Gap between bands −2 and −1 in the continuum model of graphene twisted by 1.25°, with a sublattice mass

Write wave vectors in the basis of two unit moiré reciprocal vectors, the second 60° anticlockwise of the first, so that G has integer entries and K = (1/3, 1/3). In one valley and in meV, layer 1 has 375 σ·p + 10 σz with p = k + G + K, and layer 2 has 375 σ·p with p = k + G − K. Tunnelling from 2 to 1 is T = Σ (120 σ·n) exp(iq·r), over q = (−1/3, −1/3), (2/3, −1/3), (−1/3, 2/3), where n is q's direction turned anticlockwise by 90°. Number the bands in order as …, −1, 1, …, continuing from the bare cones. Bound Δ = min E₋₁(k) − max E₋₂(k).

Bounds, including those on ‖W‖ and |k| below, are rounded outwards (lower ones down, upper ones up). Percentages and bounds on Δ come from the printed numbers.

T has two off-diagonal entries, each 120 times a sum of three phases. So W, which is all of H but the kinetic term, has ‖W‖ ≤ 3×120 + 10 = 370.

H has no lowest level, so a truncated matrix A gives no bound by itself. In the window |E| < 210, and for |k| ≤ 0.578, an omitted wave keeps a margin d = 375(|G ± K| − 0.578) − 370 − 210. If every d is positive, the omitted block of H − E has an inverse between ±1/d, even while W is being switched on. So by the Schur complement, with N states kept, bands −2 and −1 lie between levels N/2 − 1 and N/2 of A − R and the same levels of A + R, where R = Σ W|p⟩⟨p|W/d over the omitted states. A bound counts only if it falls inside the window. Where a coarse search puts the edges:

states | least d | E₋₂ at Γ, in A | certified | E₋₁ at Γ, in A | certified
24 | 375(√(7/3) − 0.578) − 580 ≈ −224 | −122.6 | no bound | −10.4 | no bound
48 | 375(√(13/3) − 0.578) − 580 ≈ −16 | −122.2 | no bound | −10.3 | no bound
108 | 375(√(25/3) − 0.578) − 580 ≈ 286 | −122.26 | [−122.27, −122.26] | −10.35 | [−10.36, −10.35]

In A, E₋₂ is too low with 24 states and too high with 48 states. Threefold rotations leave 1/3 of the zone, a polygon with corners Γ = (0, 0), M′ = (1/2, −1/2), M = (0, 1/2), K′ = (2/3, −1/3) and K = (1/3, 1/3).

k | bare cones | E₋₂ | E₋₁
Γ | −217, −217 | [−123, −122] | [−11, −10]
M′ | −108, −108 | [−158, −157] | [−7, −6]
K | −217, 0 | [−175, −174] | [−5, −4]
K′ | −217, 0 | [−174, −173] | [−6, −5]

A is affine in k. On a triangle, the top Ritz value of A + R in the centre's states up to band −2 is convex, and so greatest at a corner. Six triangles give E₋₂ ≤ −95:

corners | top Ritz value there
Γ, M, (1/6, 1/6) | −95, −140, −139
Γ, (1/3, −1/6), K | −95, −127, −144
Γ, M′, (1/3, −1/6) | −95, −140, −139
(1/6, 1/6), M, K | −136, −148, −169
(1/3, −1/6), M′, K′ | −136, −148, −169
(1/3, −1/6), K′, K | −132, −158, −138

For E₋₁, add to A − R a large multiple of the projector on the centre's states up to band −2. By its rank, the least eigenvalue is still at most the level that bounds E₋₁. That is concave, and so least at a corner. Six triangles give E₋₁ ≥ −40:

corners | least eigenvalue there
Γ, M, (1/6, 1/6) | −35, −27, −11
Γ, (1/3, −1/6), K | −35, −22, −40
Γ, M′, (1/3, −1/6) | −35, −27, −11
(1/6, 1/6), M, K | −16, −15, −13
(1/3, −1/6), M′, K′ | −16, −15, −14
(1/3, −1/6), K′, K | −19, −24, −38

Conversely, E₋₂ ≥ −122.27 at Γ and E₋₁ ≤ −10.35 there too, so Δ ≤ 111.92. The slack is the distance to that, as a share of its size. Now bisect the worst cell repeatedly, each half keeping its parent's bound if that is better.

triangles | max E₋₂ ≤ | min E₋₁ ≥ | Δ ≥ | slack | time
6 + 6 | −95 | −40 | 55 | 51% | 0.2 s
24 + 24 | −121.1 | −15.4 | 105.7 | 5.6% | 1.0 s
100 + 100 | −122.26 | −10.52 | 111.74 | 0.16% | 4.5 s

So 111.74 ≤ Δ ≤ 111.92 meV. Discarding the cells whose bounds rule them out puts the maximum within 0.0046 of Γ and the minimum within 0.15 of Γ, up to symmetry.